The best order of 8 unequal line charges in a linear harmonic trap

8 classical particles move on the x axis: 3 of kind A (charge q = 1, trap energy 2x²), 4 of kind B (charge q = 2, trap energy x²) and 1 of kind C (charge q = 3, trap energy 1.5x²). A pair at distance r adds −qq′ ln r. Find the order in the ground state, and enclose its energy E₀.

Bounds, including the cost of other orders, are rounded outwards (lower ones down, upper ones up), and the closest rival's energy down and its slack up. Percentages come from the printed bounds.

Clusters first. Write each trap energy as kx²/2. The k total 23, so Lagrange's identity bounds the trap energy below by Σ_pairs kk′r²/46, and each pair can be minimized alone.
pair | number | energy | best r | minimum
AA | 3 | (8/23)r² − ln r | 1.199 | 0.3185
AB | 12 | (4/23)r² − 2 ln r | 2.398 | −0.7492
AC | 3 | (6/23)r² − 3 ln r | 2.398 | −1.1238
BB | 6 | (2/23)r² − 4 ln r | 4.796 | −4.2710
BC | 4 | (3/23)r² − 6 ln r | 4.796 | −6.4065
So E₀ ≥ −62.66. The sum of a triple's three such pair energies has the minimum (certified as below) AAA 1.302 (×1), AAB −0.977 (×12), AAC −1.649 (×3), BAB −5.769 (×18), BAC −8.279 (×12), BBB −11.427 (×4), BCB −15.380 (×6). Each pair lies in 6 triples, and dividing the total by 6 gives E₀ ≥ −59.43. The 70 clusters of 4, divided by 15, give −54.07. The 56 clusters of 5, divided by 20, give −49.64.

In a fixed order each pair energy is convex in x′ − x, so it lies above its tangent at trial positions, a constant force qq′/r. The particles then decouple. With G the net force on one from the others, minimizing kx²/2 − Gx gives E ≥ E_trial − Σ (kx − G)²/(2k) for that whole order. Take BBBAAACB at −3.8, −2.43, −1.24, −0.33, 0.14, 0.62, 1.97, 3.65. For each later particle, a row gives the distance, the pair energy and the force on that particle.
B₁ | 1.37, −1.25924, 2.92 | 2.56, −3.76003, 1.563 | 3.47, −2.48831, 0.576 | 3.94, −2.74236, 0.508 | 4.42, −2.97228, 0.452 | 5.77, −10.51603, 1.04 | 7.45, −8.03286, 0.537
B₂ | 1.19, −0.69581, 3.361 | 2.1, −1.48387, 0.952 | 2.57, −1.88781, 0.778 | 3.05, −2.23028, 0.656 | 4.4, −8.88963, 1.364 | 6.08, −7.22002, 0.658
B₃ | 0.91, 0.18862, 2.198 | 1.38, −0.64417, 1.449 | 1.86, −1.24115, 1.075 | 3.21, −6.99763, 1.869 | 4.89, −6.34877, 0.818
A₄ | 0.47, 0.75502, 2.128 | 0.95, 0.05129, 1.053 | 2.3, −2.49873, 1.304 | 3.98, −2.76256, 0.503
A₅ | 0.48, 0.73397, 2.083 | 1.83, −1.81295, 1.639 | 3.51, −2.51123, 0.57
A₆ | 1.35, −0.90031, 2.222 | 3.03, −2.21713, 0.66
C₇ | 1.68, −3.11276, 3.571
particle | G | kx | slack
B₁ | −7.596 | −7.6 | 4.0×10⁻⁶
B₂ | −4.849 | −4.86 | 3.0×10⁻⁵
B₃ | −2.485 | −2.48 | 6.3×10⁻⁶
A₄ | −1.262 | −1.32 | 0.00042
A₅ | 0.571 | 0.56 | 1.5×10⁻⁵
A₆ | 2.437 | 2.48 | 0.00023
C₇ | 5.867 | 5.91 | 0.00031
B₈ | 7.317 | 7.3 | 7.2×10⁻⁵
The rows' pair energies sum to −31.77111 − 22.40742 − 15.0431 − 4.45498 − 3.59021 − 3.11744 − 3.11276, and the trap adds 42.05215. The minimum for BBBAAACB is therefore in [−41.4460, −41.4448].

trial for BBBAAACB | lower | upper | gap/(Σ_pairs qq′)
equal spacing 1.1 from −4.05, matched to the equilibrium | −52 | −34 | 21%
equilibrium rounded to 0.1 | −41.57 | −41.40 | 0.20%
equilibrium rounded to 0.01 | −41.4460 | −41.4448 | 0.0014%
equilibrium rounded to 0.001 | −41.4452022 | −41.4451961 | 7.3×10⁻⁶%
Here Σ_pairs qq′ = 84. Measured from the final upper bound, the cluster bounds leave 25%, 21%, 15% and 9.8%.

The closest rival, BBBAAABC, taken at −3.8, −2.43, −1.24, −0.33, 0.14, 0.61, 1.7, 3.29, has the unbalanced forces 0.007, 0.012, −0.009, 0.041, −0.059, −0.01, −0.015, 0.024, so it can't go below its energy less its slack, −41.219 − 0.001 = −41.22. Certifying all 140 orders (up to reflection) at their equilibria, in interval arithmetic, took 0.3 s. The table has the lowest 14 and the highest two.
rank | order | spacings | E, at least
1 | BBBAAACB | 1.37, 1.19, 0.91, 0.47, 0.48, 1.35, 1.69 | −41.4451978
2 | BBBAAABC | 1.37, 1.19, 0.91, 0.46, 0.47, 1.09, 1.59 | −41.219
3 | BBAAACBB | 1.45, 1.27, 0.48, 0.46, 1.01, 1.40, 1.37 | −40.31
4 | BBAAABCB | 1.45, 1.27, 0.47, 0.46, 0.80, 1.35, 1.62 | −40.16
5 | BBAAABBC | 1.45, 1.27, 0.47, 0.45, 0.79, 1.12, 1.52 | −39.90
6 | BBABAACB | 1.42, 1.25, 0.55, 0.67, 0.48, 1.36, 1.67 | −39.34
7 | BBABAABC | 1.42, 1.25, 0.55, 0.67, 0.47, 1.10, 1.58 | −39.12
8 | BBAABACB | 1.44, 1.27, 0.47, 0.61, 0.60, 1.35, 1.66 | −38.97
9 | BBAABABC | 1.43, 1.27, 0.47, 0.61, 0.59, 1.09, 1.56 | −38.73
10 | BBAACABB | 1.43, 1.28, 0.48, 0.79, 0.71, 1.28, 1.41 | −38.01
11 | BBBAABAC | 1.36, 1.18, 0.93, 0.47, 0.74, 0.50, 1.80 | −37.95
12 | BBBBAAAC | 1.33, 1.14, 1.03, 0.67, 0.44, 0.47, 1.86 | −36.97
13 | BBBABAAC | 1.35, 1.17, 0.93, 0.64, 0.55, 0.46, 1.85 | −36.73
14 | BACAABBB | 1.78, 0.60, 0.95, 0.48, 0.94, 1.18, 1.36 | −36.10
139 | AABBBCBA | 0.39, 0.36, 0.80, 0.90, 1.12, 1.02, 0.32 | −5.72
140 | AABBCBBA | 0.39, 0.37, 0.80, 1.09, 1.11, 0.84, 0.32 | −5.71
The first equilibrium's energy is at most −41.4451977. So −41.4451978 ≤ E₀ ≤ −41.4451977, and the ground state is BBBAAACB. Any inequivalent order costs at least 0.22 more, about 0.26% of Σ_pairs qq′.